Which occupied and virtual blocks of T1 and T2 matter: one C≡C bond and one Li–C σ bond of lithium acetylide with its C2–C3 bond stretched to 1.40 Å

Lithium acetylide (C₂HLi, SMILES [Li]C#C, with its heavy atoms numbered from the left), with its C2–C3 bond stretched from 1.21 to 1.40 Å. It lies along z. Bond lengths in Å: Li–C2 1.84. We keep 8 electrons in 8 localized RHF/cc-pVDZ orbitals, and freeze the other 8. Filled in the mean field: 1 = σ(Li–C2), 2 = σ(C2–C3), 3 = πx(C2–C3), 4 = πy(C2–C3). Empty: 5 = πx*(C2–C3), 6 = πy*(C2–C3), 7 = σ*(Li–C2), 8 = σ*(C2–C3).

H = Σ h_pq E_pq + ½ Σ (pq|rs)(E_pq E_rs − δ_qr E_ps), where E_pq = a_p†a_q + b_p†b_q, and a and b annihilate up and down electrons. Our bounds are for this finite model, defined by these rounded integrals, with h_pq = h_qp, (pq|rs) = (qp|rs) = (rs|pq) and all others zero. Repulsion integrals under 12 were replaced by their mean field. All energies are in millihartree.
h11 = −3261, h22 = −4104, h33 = −3067, h44 = −3067, h55 = −3039, h66 = −3039, h77 = −1795, h88 = −3031, h12 = −104, h17 = 452, h18 = −102, h28 = −172, h35 = −222, h46 = −222, h78 = 44
(11|11) = 605, (11|22) = 384, (11|33) = 360, (11|44) = 360, (11|55) = 422, (11|66) = 422, (11|77) = 327, (11|88) = 440, (22|22) = 719, (22|33) = 485, (22|44) = 485, (22|55) = 506, (22|66) = 506, (22|77) = 247, (22|88) = 674, (33|33) = 420, (33|44) = 387, (33|55) = 444, (33|66) = 413, (33|77) = 239, (33|88) = 481, (44|44) = 420, (44|55) = 413, (44|66) = 444, (44|77) = 239, (44|88) = 481, (55|55) = 500, (55|66) = 460, (55|77) = 258, (55|88) = 529, (66|66) = 500, (66|77) = 258, (66|88) = 529, (77|77) = 234, (77|88) = 267, (88|88) = 688
(13|13) = 30, (14|14) = 30, (15|15) = 51, (16|16) = 51, (17|17) = 57, (18|18) = 32, (23|23) = 64, (24|24) = 64, (25|25) = 27, (26|26) = 27, (28|28) = 145, (34|34) = 16, (35|35) = 132, (36|36) = 13, (38|38) = 27, (45|45) = 13, (46|46) = 132, (48|48) = 27, (56|56) = 20, (58|58) = 44, (68|68) = 44
(11|12) = 12, (11|17) = −118, (11|18) = −55, (11|28) = 86, (11|35) = 130, (11|46) = 130, (11|78) = 22, (22|12) = −13, (22|17) = −63, (22|18) = 52, (33|17) = −52, (33|18) = 26, (44|17) = −52, (44|18) = 26, (55|17) = −78, (55|18) = 20, (55|35) = 14, (66|17) = −78, (66|18) = 20, (66|46) = 14, (77|17) = −35, (77|18) = −20, (77|28) = 35, (77|35) = 52, (77|46) = 52, (88|17) = −85, (88|18) = 36, (88|27) = −12, (88|35) = 15, (88|46) = 15, (88|78) = 15
(12|28) = 25, (12|35) = 23, (12|46) = 23, (13|15) = 37, (13|23) = 16, (13|25) = 15, (13|38) = 12, (13|58) = 12, (14|16) = 37, (14|24) = 16, (14|26) = 15, (14|48) = 12, (14|68) = 12, (15|23) = 29, (15|25) = 12, (15|57) = −16, (15|58) = 23, (16|24) = 29, (16|26) = 12, (16|67) = −16, (16|68) = 23, (17|18) = 15, (17|28) = −31, (17|35) = −38, (17|46) = −38, (17|78) = −12, (18|28) = −19, (18|35) = −22, (18|46) = −22, (23|58) = 48, (24|68) = 48, (25|38) = 27, (26|48) = 27, (28|35) = 104, (28|46) = 104, (34|56) = 16, (35|46) = 107, (36|45) = 13

We want the energy E of the lowest singlet to within 3, using only some blocks of the three-index conditions. A block takes each factor from one class of the mean field's orbitals: occupied (o), {1,2,3,4}; virtual (v), {5,6,7,8}. The variational 2-RDM (two-electron reduced density matrix) lower bound, or bootstrap, is a semidefinite program. Its unknowns are the one- and two-body moments (expectation values), and it minimizes ⟨H⟩ under conditions that the true state meets. The moments that it finds, the minimizer, need not be those of any state. They can be taken real, and averaged over spin rotations and the changes of orbitals' signs that leave H unchanged. We start with the sum rules ⟨N⟩ = 8, ⟨E_pq N⟩ = 8⟨E_pq⟩ and ⟨S²⟩ = 0, and with ⟨O†O⟩ ≥ 0 for every O that removes two electrons (the P condition), adds two (Q) or moves one (G). At each step we try further conditions, shortlist them, and from that list keep the cheapest that meets the target, or else the cheapest that gains at least nine tenths as much as the best. A new block can be a matrix of its own, or share one with other blocks, which adds the entries between them. If it joins the last matrix that we kept, we count only the rise in cost.

For orbital 1, say, α1 = a1†a1, β1 = b1†b1, α1′ = 1 − α1, n1 = E11, m1 = 2 − n1, and z1 projects on zero occupation. A configuration lists the number of electrons in each orbital. The upper bound comes from a truncated configuration-interaction (CI) trial state, here multireference CISD (up to two electrons moved from 22220000 or 22111100), at −15519.51. Its main configurations, with their weights rounded down, are 22220000 91.1%, 22111100 2.3%, 22022000 1.8%, 22200200 1.8%, 21121001 0.58%, 21210101 0.58%. We build several such states with the help of full CI, which is affordable here, and pick one with a small error. Full CI also guides the search, by showing how much is left to gain. Numbers are computed in floating point unless they are called proved. Proved bounds are rounded outwards. Unproved energies and gains can be off by 1 in their last digit, as we round them so that they add up. Working uses the printed numbers, an expectation value given without working uses the unrounded moments, and a 0 may be a small number rounded.

Step 1. P, Q and G give −15534.92, which leaves a gap of 15.41. We show a few of the moments, rounded, in units of 10⁻⁴. We mostly pick ones that differ a lot from the trial state's, or that a test below depends on.
moment | meaning | trial state | minimizer
n7 | electrons in σ*(Li–C2) | 82 | 281
m1n7 | holes in σ(Li–C2) times electrons in σ*(Li–C2) | 118 | 495
m2n8 | holes in σ(C2–C3) times electrons in σ*(C2–C3) | 247 | 366
n7n8 | electrons in σ*(Li–C2) times electrons in σ*(C2–C3) | 5 | 212
E51² | a pair from σ(Li–C2) to πx*(C2–C3) | −669 | −1162
E82² | a pair from σ(C2–C3) to σ*(C2–C3) | −1007 | −1303
E53E64 | electrons from πx(C2–C3) to πx*(C2–C3) and from πy(C2–C3) to πy*(C2–C3) | −2850 | −3253
Against the trial state, the minimizer changes the terms of H that move no electrons by +23.6. Among the others, it saves most on moving two electrons from πx(C2–C3) and πy(C2–C3) to πx*(C2–C3) and πy*(C2–C3) (−9.0), then a pair from σ(C2–C3) to σ*(C2–C3) (−4.3), then a pair from σ(Li–C2) to σ*(Li–C2) (−3.7).
With K = n5 + n6 + n7 + n8 electrons excited, ⟨K(K − 1)⟩/⟨K⟩ would be 1 for double excitations alone. It is 1.16 in the trial state and 1.93 in the minimizer, whose excitations come in larger bunches.

To find the numbered tests, we scan thousands of simple three-index inequalities at the minimizer, and pick a few that it breaks, favouring short ones with a large estimated gain.

Erdahl's T2 condition is ⟨O†O + OO†⟩ ≥ 0 for any sum O of products of a creator followed by two annihilators. The three-body terms cancel.
(1) This tests the spins and occupations of σ(C2–C3), σ*(Li–C2) and σ*(C2–C3) with the T2 operators u = a7†a2a8, v = b7†a2b8 and w = b7†b2a8, writing (u,v) for ⟨u†v + vu†⟩.
(u,u) = ⟨α2α7′α8 + α2′α7α8′⟩ = ⟨α8 + α2′α7 − α2′α8 − α7α8⟩ = 127 + 36 − 110 − 63 = −10, which is already impossible
(v,v) = ⟨α2β7′β8 + α2′β7β8′⟩ = ⟨β8 + α2′β7 − α2′β8 − β7β8⟩ = 127 + 53 − 73 − 63 = 44
(w,w) = ⟨β2β7′α8 + β2′β7α8′⟩ = ⟨α8 + β2′β7 − β2′α8 − β7α8⟩ = 127 + 36 − 73 − 43 = 47
(u,v) = ⟨a7†b8†b7a8⟩ = −20
(u,w) = ⟨a2†b7†b2a7⟩ = −17
(v,w) = ⟨−a2†b8†b2a8⟩ = −37
For O = 2u + v + w, (O,O) = 4(−10) + 44 + 47 + 4(−20) + 4(−17) + 2(−37) = −171, which is impossible. The trial state gives 137.

T1 is like T2, but for products of three annihilators.
(2) This tests the amplitude for moving a pair from σ(Li–C2) to πx*(C2–C3) with the T1 operators u = a1b1a7, v = a5b5a7 and w = a6b6a7.
(u,u) = ⟨α1β1α7 + α1′β1′α7′⟩ = ⟨α7 + α1′β1′ − α1′α7 − β1′α7⟩ = 140 + 135 − 133 − 115 = 27
(v,v) = ⟨α5β5α7 + α5′β5′α7′⟩ = ⟨1 − α5 − β5 − α7 + α5β5 + α5α7 + β5α7⟩ = 10000 − 468 − 468 − 140 + 279 + 75 + 92 = 9370
(w,w) = ⟨α6β6α7 + α6′β6′α7′⟩ = ⟨1 − α6 − β6 − α7 + α6β6 + α6α7 + β6α7⟩ = 10000 − 468 − 468 − 140 + 279 + 75 + 92 = 9370
(u,v) = ⟨a5†b5†b1a1⟩ = −581
(u,w) = ⟨a6†b6†b1a1⟩ = −581
(v,w) = ⟨a6†b6†b5a5⟩ = 28
For O = 19u + v + w, (O,O) = 361(27) + 9370 + 9370 + 38(−581) + 38(−581) + 2(28) = −15613, which is impossible. The trial state gives 3720.

A condition's cost is its number of Lagrange multipliers: one for an equation or inequality, and r(r + 1)/2 for each spin block with r rows, which makes 6304 for P, Q and G. Its least eigenvalue is that of its matrix at the current minimizer, in the moments' units, with a row for each distinct product of operators. Its gain is the rise in the bound when we add it and solve again.
condition | cost | least eigenvalue | gain
T1 on ooo | 220 | 9040 | 0.00
T1 on oov | 2380 | −47 | 2.36
T1 on ovv | 2380 | −54 | 1.40
T1 on vvv | 220 | 9031 | 0.00
T2 on o†oo | 2380 | −7.6 | 0.00
T2 on o†ov | 10336 | −66 | 2.23
T2 on o†vv | 2380 | 8996 | 0.00
T2 on v†oo | 2380 | 8995 | 0.00
T2 on v†ov | 10336 | −50 | 1.76
T2 on v†vv | 2380 | −17 | 0.05
We keep T1 on oov, and the gap falls to 13.05.

Step 2.
moment | meaning | trial state | minimizer
m1 | holes in σ(Li–C2) | 145 | 314
n7 | electrons in σ*(Li–C2) | 82 | 257
z1 | σ(Li–C2) empty | 46 | 128
m3n7 | holes in πx(C2–C3) times electrons in σ*(Li–C2) | 26 | 286
E53E64 | electrons from πx(C2–C3) to πx*(C2–C3) and from πy(C2–C3) to πy*(C2–C3) | −2850 | −3276
⟨K(K − 1)⟩/⟨K⟩ is 1.78, against 1.16 in the trial state.

(3) This tests the amplitude for moving two electrons from πx(C2–C3) and πy(C2–C3) to πx*(C2–C3) and πy*(C2–C3) with the T1 operators u = a3a4a7, v = a1a3a6 and w = a5a6a7.
(u,u) = ⟨α3α4α7 + α3′α4′α7′⟩ = ⟨α7 + α3′α4′ − α3′α7 − α4′α7⟩ = 129 + 44 − 70 − 70 = 33
(v,v) = ⟨α1α3α6 + α1′α3′α6′⟩ = ⟨α6 + α1′α3′ − α1′α6 − α3′α6⟩ = 463 + 69 − 85 − 75 = 372
(w,w) = ⟨α5α6α7 + α5′α6′α7′⟩ = ⟨1 − α5 − α6 − α7 + α5α6 + α5α7 + α6α7⟩ = 10000 − 463 − 463 − 129 + 71 + 59 + 59 = 9134
(u,v) = ⟨−a4†a7†a6a1⟩ = −105
(u,w) = ⟨a5†a6†a4a3⟩ = −623
(v,w) = ⟨−a5†a7†a3a1⟩ = 199
For O = 16u + 4v + w, (O,O) = 256(33) + 16(372) + 9134 + 128(−105) + 32(−623) + 8(199) = −8250, which is impossible. The trial state gives 9805.

(4) This tests the amplitude for moving an electron from σ(Li–C2) to σ*(Li–C2) with the T2 operators u = b1†a1a7, v = b5†a1a5 and w = b6†a1a6.
(u,u) = ⟨α1β1′α7 + α1′β1α7′⟩ = ⟨α1′ − α1′β1′ − α1′α7 + β1′α7⟩ = 157 − 128 − 123 + 97 = 3
(v,v) = ⟨α1α5β5′ + α1′α5′β5⟩ = ⟨α5 − α1′α5 + α1′β5 − α5β5⟩ = 463 − 85 + 95 − 278 = 195
(w,w) = ⟨α1α6β6′ + α1′α6′β6⟩ = ⟨α6 − α1′α6 + α1′β6 − α6β6⟩ = 463 − 85 + 95 − 278 = 195
(u,v) = ⟨−a7†b5†b1a5⟩ = −36
(u,w) = ⟨−a7†b6†b1a6⟩ = −36
(v,w) = ⟨−a5†b6†b5a6⟩ = −77
For O = 4u + v + w, (O,O) = 16(3) + 195 + 195 + 8(−36) + 8(−36) + 2(−77) = −292, which is impossible. The trial state gives 262.

From here on we list a block on its own only if its least eigenvalue is negative, and among the six lowest for single blocks. We try only a few shared matrices: up to five that add a block to the last matrix that we kept and, from step 3, up to two that pair new blocks of the other type, T1 or T2. Where there are more to choose from, we compare their least eigenvalues, and favour low ones. We solve with 12 conditions, and list 6.
condition | cost | least eigenvalue | gain
T1 on ovv | 2380 | −24 | 0.58
T2 on o†ov | 10336 | −32 | 1.02
T2 on v†ov | 10336 | −20 | 0.42
T1 on oov and ooo in one matrix | 1596 | −5.9 | 0.19
T1 on oov and ovv in one matrix | 7052 | −56 | 2.71
T1 on oov and vvv in one matrix | 1596 | −51 | 1.29
We keep T1 on oov and ovv in one matrix, and the gap falls to 10.34.

Step 3.
moment | meaning | trial state | minimizer
n7 | electrons in σ*(Li–C2) | 82 | 192
z1 | σ(Li–C2) empty | 46 | 90
m1n5 | holes in σ(Li–C2) times electrons in πx*(C2–C3) | 85 | 271
m3n7 | holes in πx(C2–C3) times electrons in σ*(Li–C2) | 26 | 204
E53E64 | electrons from πx(C2–C3) to πx*(C2–C3) and from πy(C2–C3) to πy*(C2–C3) | −2850 | −3207
⟨K(K − 1)⟩/⟨K⟩ is 1.51, against 1.16 in the trial state.

(5) This tests the amplitude for moving an electron from σ(Li–C2) to σ(C2–C3) with the T2 operators u = b1†a1a7, v = b2†a1a7 and w = b1†a2a7.
(u,u) = ⟨α1β1′α7 + α1′β1α7′⟩ = ⟨α1′ − α1′β1′ − α1′α7 + β1′α7⟩ = 121 − 90 − 85 + 55 = 1
(v,v) = ⟨α1β2′α7 + α1′β2α7′⟩ = ⟨α1′ − α1′β2′ − α1′α7 + β2′α7⟩ = 121 − 24 − 85 + 19 = 31
(w,w) = ⟨β1′α2α7 + β1α2′α7′⟩ = ⟨α2′ − β1′α2′ + β1′α7 − α2′α7⟩ = 119 − 24 + 55 − 14 = 136
(u,v) = ⟨b2†b1α1′ − b2†b1α7⟩ = −3 − 7 = −10
(u,w) = ⟨−a2†a1 + a2†a1β1′ + a2†a1α7⟩ = −24 + (−3) + 8 = −19
(v,w) = ⟨−a2†b2†b1a1⟩ = −14
For O = 7u + 2v + w, (O,O) = 49(1) + 4(31) + 136 + 28(−10) + 14(−19) + 4(−14) = −293, which is impossible. The trial state gives 161.

(6) This tests the amplitude for moving two electrons from πx(C2–C3) and πy(C2–C3) to πx*(C2–C3) and πy*(C2–C3) with the T1 operators u = b1a5a6, v = a4a5b7 and w = b1a3a4.
(u,u) = ⟨β1α5α6 + β1′α5′α6′⟩ = ⟨β1′ − β1′α5 − β1′α6 + α5α6⟩ = 121 − 71 − 71 + 50 = 29
(v,v) = ⟨α4α5β7 + α4′α5′β7′⟩ = ⟨α4′ − α4′α5 − α4′β7 + α5β7⟩ = 444 − 63 − 51 + 54 = 384
(w,w) = ⟨β1α3α4 + β1′α3′α4′⟩ = ⟨1 − β1′ − α3′ − α4′ + β1′α3′ + β1′α4′ + α3′α4′⟩ = 10000 − 121 − 444 − 444 + 52 + 52 + 39 = 9134
(u,v) = ⟨−a4†b7†b1a6⟩ = 80
(u,w) = ⟨a5†a6†a4a3⟩ = −586
(v,w) = ⟨−a5†b7†b1a3⟩ = −243
For O = 18u − 3v + w, (O,O) = 324(29) + 9(384) + 9134 − 108(80) + 36(−586) − 6(−243) = −6292, which is impossible. The trial state gives 12890.

We solve with 12 conditions, and list 6.
condition | cost | least eigenvalue | gain
T2 on o†ov | 10336 | −27 | 0.53
T2 on v†ov | 10336 | −17 | 0.30
T1 on oov, ovv and ooo in one matrix | 2972 | −39 | 1.27
T1 on oov, ovv and vvv in one matrix | 2972 | −29 | 0.84
T2 on o†ov and v†oo in one matrix | 22444 | −34 | 1.32
T2 on o†ov and o†vv in one matrix | 22444 | −30 | 0.58
We keep T1 on oov, ovv and ooo in one matrix, and the gap falls to 9.07.

Step 4.
moment | meaning | trial state | minimizer
m1 | holes in σ(Li–C2) | 145 | 230
n7 | electrons in σ*(Li–C2) | 82 | 162
m1n7 | holes in σ(Li–C2) times electrons in σ*(Li–C2) | 118 | 244
n7n8 | electrons in σ*(Li–C2) times electrons in σ*(C2–C3) | 5 | 104
E53E64 | electrons from πx(C2–C3) to πx*(C2–C3) and from πy(C2–C3) to πy*(C2–C3) | −2850 | −3125
Against the trial state, the minimizer changes the terms of H that move no electrons by +16.6. Among the others, it saves most on moving two electrons from πx(C2–C3) and πy(C2–C3) to πx*(C2–C3) and πy*(C2–C3) (−5.7), then a pair from σ(C2–C3) to σ*(C2–C3) (−3.1), then a pair from πx(C2–C3) to πx*(C2–C3) (−3.1).

(7) This tests the spins and occupations of σ(Li–C2), σ*(Li–C2) and σ*(C2–C3) with the T2 operators u = a8†a1a7, v = b8†a1b7 and w = b8†b1a7.
(u,u) = ⟨α1α7α8′ + α1′α7′α8⟩ = ⟨α7 − α1′α7 + α1′α8 − α7α8⟩ = 81 − 76 + 25 − 31 = −1, which is already impossible
(v,v) = ⟨α1β7β8′ + α1′β7′β8⟩ = ⟨β7 − α1′β7 + α1′β8 − β7β8⟩ = 81 − 46 + 21 − 31 = 25
(w,w) = ⟨β1α7β8′ + β1′α7′β8⟩ = ⟨α7 − β1′α7 + β1′β8 − α7β8⟩ = 81 − 46 + 25 − 20 = 40
(u,v) = ⟨a7†b8†b7a8⟩ = −11
(u,w) = ⟨a1†b8†b1a8⟩ = 4
(v,w) = ⟨−a1†b7†b1a7⟩ = −30
For O = 3u + 2v + w, (O,O) = 9(−1) + 4(25) + 40 + 12(−11) + 6(4) + 4(−30) = −97, which is impossible. The trial state gives 119.

We solve with 10 conditions, and list 5.
condition | cost | least eigenvalue | gain
T2 on o†ov | 10336 | −17 | 0.31
T2 on v†ov | 10336 | −21 | 0.50
T1 on oov, ovv, ooo and vvv in one matrix | 3388 | −11 | 0.55
T2 on o†oo and v†ov in one matrix | 22444 | −25 | 0.92
T2 on o†ov and v†ov in one matrix | 41152 | −23 | 1.07
The last addition has raised the gain of T2 on v†ov from 0.30 to 0.50. We keep T2 on o†ov and v†ov in one matrix, and the gap falls to 8.00.

Step 5.
moment | meaning | trial state | minimizer
m1 | holes in σ(Li–C2) | 145 | 226
n5 | electrons in πx*(C2–C3) | 772 | 882
n7 | electrons in σ*(Li–C2) | 82 | 150
E82² | a pair from σ(C2–C3) to σ*(C2–C3) | −1007 | −1179
E53E64 | electrons from πx(C2–C3) to πx*(C2–C3) and from πy(C2–C3) to πy*(C2–C3) | −2850 | −3148

We solve with 9 conditions, and list 4.
condition | cost | least eigenvalue | gain
T2 on o†ov, v†ov and o†oo in one matrix | 21836 | −7.8 | 0.67
T2 on o†ov, v†ov and o†vv in one matrix | 21836 | −19 | 0.58
T2 on o†ov, v†ov and v†oo in one matrix | 21836 | −14 | 0.38
T2 on o†ov, v†ov and v†vv in one matrix | 21836 | −7.7 | 0.70
We keep T2 on o†ov, v†ov and v†vv in one matrix, and the gap falls to 7.30.

Step 6.
moment | meaning | trial state | minimizer
m1 | holes in σ(Li–C2) | 145 | 218
n5 | electrons in πx*(C2–C3) | 772 | 878
n7 | electrons in σ*(Li–C2) | 82 | 144
E53² | a pair from πx(C2–C3) to πx*(C2–C3) | −2727 | −2934
E53E64 | electrons from πx(C2–C3) to πx*(C2–C3) and from πy(C2–C3) to πy*(C2–C3) | −2850 | −3105

We solve with 7 conditions, and list 3.
condition | cost | least eigenvalue | gain
T2 on o†ov, v†ov, v†vv and o†oo in one matrix | 26508 | −8.2 | 0.50
T2 on o†ov, v†ov, v†vv and o†vv in one matrix | 26508 | −19 | 0.52
T2 on o†ov, v†ov, v†vv and v†oo in one matrix | 26508 | −32 | 1.89
We keep T2 on o†ov, v†ov, v†vv and v†oo in one matrix, and the gap falls to 5.41.

Step 7.
moment | meaning | trial state | minimizer
m1 | holes in σ(Li–C2) | 145 | 211
n5 | electrons in πx*(C2–C3) | 772 | 861
n6 | electrons in πy*(C2–C3) | 772 | 861
E53² | a pair from πx(C2–C3) to πx*(C2–C3) | −2727 | −2882
E64² | a pair from πy(C2–C3) to πy*(C2–C3) | −2727 | −2882
Against the trial state, the minimizer changes the terms of H that move no electrons by +10.9. Among the others, it saves most on moving a pair from πx(C2–C3) to πx*(C2–C3) (−2.0), then a pair from πy(C2–C3) to πy*(C2–C3) (−2.0), then a pair from σ(C2–C3) to σ*(C2–C3) (−1.9).

We solve with 5 conditions, and list 2.
condition | cost | least eigenvalue | gain
T2 on o†ov, v†ov, v†vv, v†oo and o†oo in one matrix | 31180 | −9.6 | 1.41
T2 on o†ov, v†ov, v†vv, v†oo and o†vv in one matrix | 31180 | −13 | 0.43
We keep T2 on o†ov, v†ov, v†vv, v†oo and o†oo in one matrix, and the gap falls to 4.00.

We stop here, at our limit of seven steps.

T2′ extends T2 by letting each of its two squares add its own single annihilators, on any of the same orbitals, to O.
These seven additions cost 133080, and fall short of the target. Leaving out each matrix in turn would lose 0.00 and 5.07. For comparison, P, Q and G would leave 8.52 with all of T1 at a cost of 15792, or 3.52 with all of T2′ at a cost of 164856.

For the conditions that we kept, the Lagrange multipliers write H as a constant plus terms with nonnegative expectation values (a sum-of-squares certificate, too long to print). Rounding them and the trial state, checking in exact arithmetic and rounding the result outwards proves −15523.52 ≤ E ≤ −15519.51.
Evaluating the certificate in the trial state shows where the remaining gap is, rounded so as to add up: 0.25 in Q, 0.78 in G and 2.97 in T2 on o†ov, v†ov, v†vv, v†oo and o†oo in one matrix. The other conditions have under 0.01 each. Full CI gives −15522.01, so 2.50 of the gap is the trial state's own error.